Temple's bound for an excited level of H₄³⁺ as a piece of the body-centred cubic lattice

Nuclei 1–4, each of charge 1, are fixed at (0,0,1), (1,1,0), (1,1,2) and (2,2,1), in units of 4/√3. An electron in ℝ³, at distances r₁, …, r₄ from them, has H = −½Δ − 1/r₁ − 1/r₂ − 1/r₃ − 1/r₄ in atomic units. We enclose the lowest level E that transforms like z under D₂h, about the centroid, from a trial function's mean ⟨H⟩ and variance σ².

Bounds are rounded outwards (lower ones down, upper ones up), and gaps come from the printed numbers. Each basis's ⟨H⟩ and Eckart's numerator are rounded up, and ρ and Eckart's denominator down.

The point group D₂h makes the sites within {1,4} and {2,3} equivalent. The distances, which the sums use unrounded, are
site | to 1 | to 2 | to 3 | to 4 | others' charge/distance, summed
1 | 0 | 4 | 4 | 6.53 | 0.653
2 | 4 | 0 | 4.62 | 4 | 0.717

All trial functions below have E's symmetry. If ρ is at most the next level of that symmetry, then ⟨(H−E)(H−ρ)⟩ ≥ 0, so E ≥ ⟨H⟩ − σ²/(ρ − ⟨H⟩) once ⟨H⟩ < ρ. Birman–Schwinger with N Sturmian shells on each of the 4 sites and a bounded tail certifies these floors under the first three such levels:
N | lowest | second | third | time
2 | −2.00 | −1.16 | −1.12 | 10 ms
4 | −1.33 | −0.742 | −0.613 | 10 ms
6 | −1.23 | −0.642 | −0.542 | 20 ms
8 | −1.21 | −0.622 | −0.535 | 30 ms
12 | −1.19 | −0.613 | −0.533 | 0.1 s
19 | −1.186 | −0.6105 | −0.5317 | 3.2 s
So take ρ = −0.611.

As a first trial function u, add up
3e^(−0.12rᵢ²) + 10e^(−0.6rᵢ²) + 6e^(−4rᵢ²) for i = 2, and its negative for i = 3.
With T = −½Δ and V = T − H, normalized u has ⟨T⟩ = 0.608, ⟨V⟩ = 1.773, ‖Tu‖² = 1.140, 2⟨Tu,Vu⟩ = 3.711 and ⟨V²⟩ = 4.189. So ⟨H⟩ is in [−1.166, −1.165] and σ² = ‖Hu‖² − ⟨H⟩² ≈ 1.140 − 3.711 + 4.189 − 1.358, from unrounded integrals, is at most 0.261, which gives E ≥ −1.166 − 0.261/0.554 ≥ −1.64.

Now give each site Gaussians with exponents 0.012×2.5ʲ, j = 0–32 for s, 0–16 for p, 0–7 for d and 2–5 for f, and keep their combinations of that symmetry; the interval integrals take 3.0 s. Temple uses the Ritz vector, and Lehmann's bound is Temple's maximized over the basis, which grows in j or in angular momentum, whichever gives the smaller σ². The split is the percentage of σ² within 0.1 of a site, from 0.1 to 1, and beyond 1 (uncertified).
basis | size | ⟨H⟩ | σ² ≤ | split | Temple | Lehmann | its gap/(−E)
s, j≤4 | 5 | −1.132 | 0.333 | 37/53/10 | −1.78 | −1.34 | 18%
s, j≤7 | 8 | −1.174 | 0.207 | 84/13/3 | −1.55 | −1.31 | 11%
s, j≤11 | 12 | −1.1759 | 0.0450 | 85/3/12 | −1.256 | −1.234 | 4.9%
s, j≤16 | 17 | −1.1759 | 0.0103 | 39/7/54 | −1.195 | −1.193 | 1.4%
sp, j≤16 | 51 | −1.18317 | 0.00477 | 83/1/16 | −1.1916 | −1.1900 | 0.58%
sp, j≤21 | 56 | −1.18317 | 0.00120 | 34/5/61 | −1.1853 | −1.1852 | 0.17%
spd, j≤21 | 80 | −1.183618 | 0.000546 | 75/3/22 | −1.18458 | −1.18441 | 0.067%
spd, j≤26 | 85 | −1.183618 | 0.000183 | 24/9/67 | −1.18394 | −1.18388 | 0.022%
spdf, j≤26 | 101 | −1.1836565 | 5.61×10⁻⁵ | 74/5/21 | −1.183755 | −1.183745 | 0.0075%
spdf, j≤32 | 107 | −1.1836565 | 1.84×10⁻⁵ | 19/16/65 | −1.183689 | −1.183681 | 0.0021%
In the last row Temple's bound is 1.84×10⁻⁵/0.573 ≈ 3.2×10⁻⁵ under ⟨H⟩, and beats the Sturmian floor −1.186.

Raising the top exponent from 7.3 to 286 divides σ² by 4.6 and lifts Temple's bound by 0.29, while the unrounded ⟨H⟩ moves by 0.001. In the row s, j≤4, Lehmann's vector cuts Temple's error, measured from −1.1836565, 3.8-fold although only 36% of it is the wanted state; 48% is the last row's second Ritz state, at −0.609.

Leaving out some of the 107 functions moves the two unrounded bounds as follows:
left out | ⟨H⟩ rises by | Lehmann falls by
j>11 | 5.0×10⁻⁶ | 0.0062
exponents up to 0.03 | 5.5×10⁻⁸ | 1.9×10⁻⁷
p | 0.0014 | 0.0017
d | 0.00034 | 0.00053
f | 3.8×10⁻⁵ | 0.00013
those on {1,4} | 0.00018 | 0.00027
those on {2,3} | 0.17 | 0.060

With ρ = −1.16 from N = 2, Temple's last gap would be 0.00078 in place of 3.2×10⁻⁵. Lehmann's method with two levels under ρ = −0.532 gives E ≥ −1.183678. Its floor for the second level of this symmetry, with the second Ritz value, puts that level in [−0.60970, −0.60946], which is [0.57395, 0.57422] above E. By Eckart's inequality, at most (⟨H⟩ − E)/(ρ − E) ≤ 2.2×10⁻⁵/0.572 ≤ 3.9×10⁻⁵ of the last Ritz vector's squared norm lies outside the true state. Altogether −1.183678 ≤ E ≤ −1.1836565.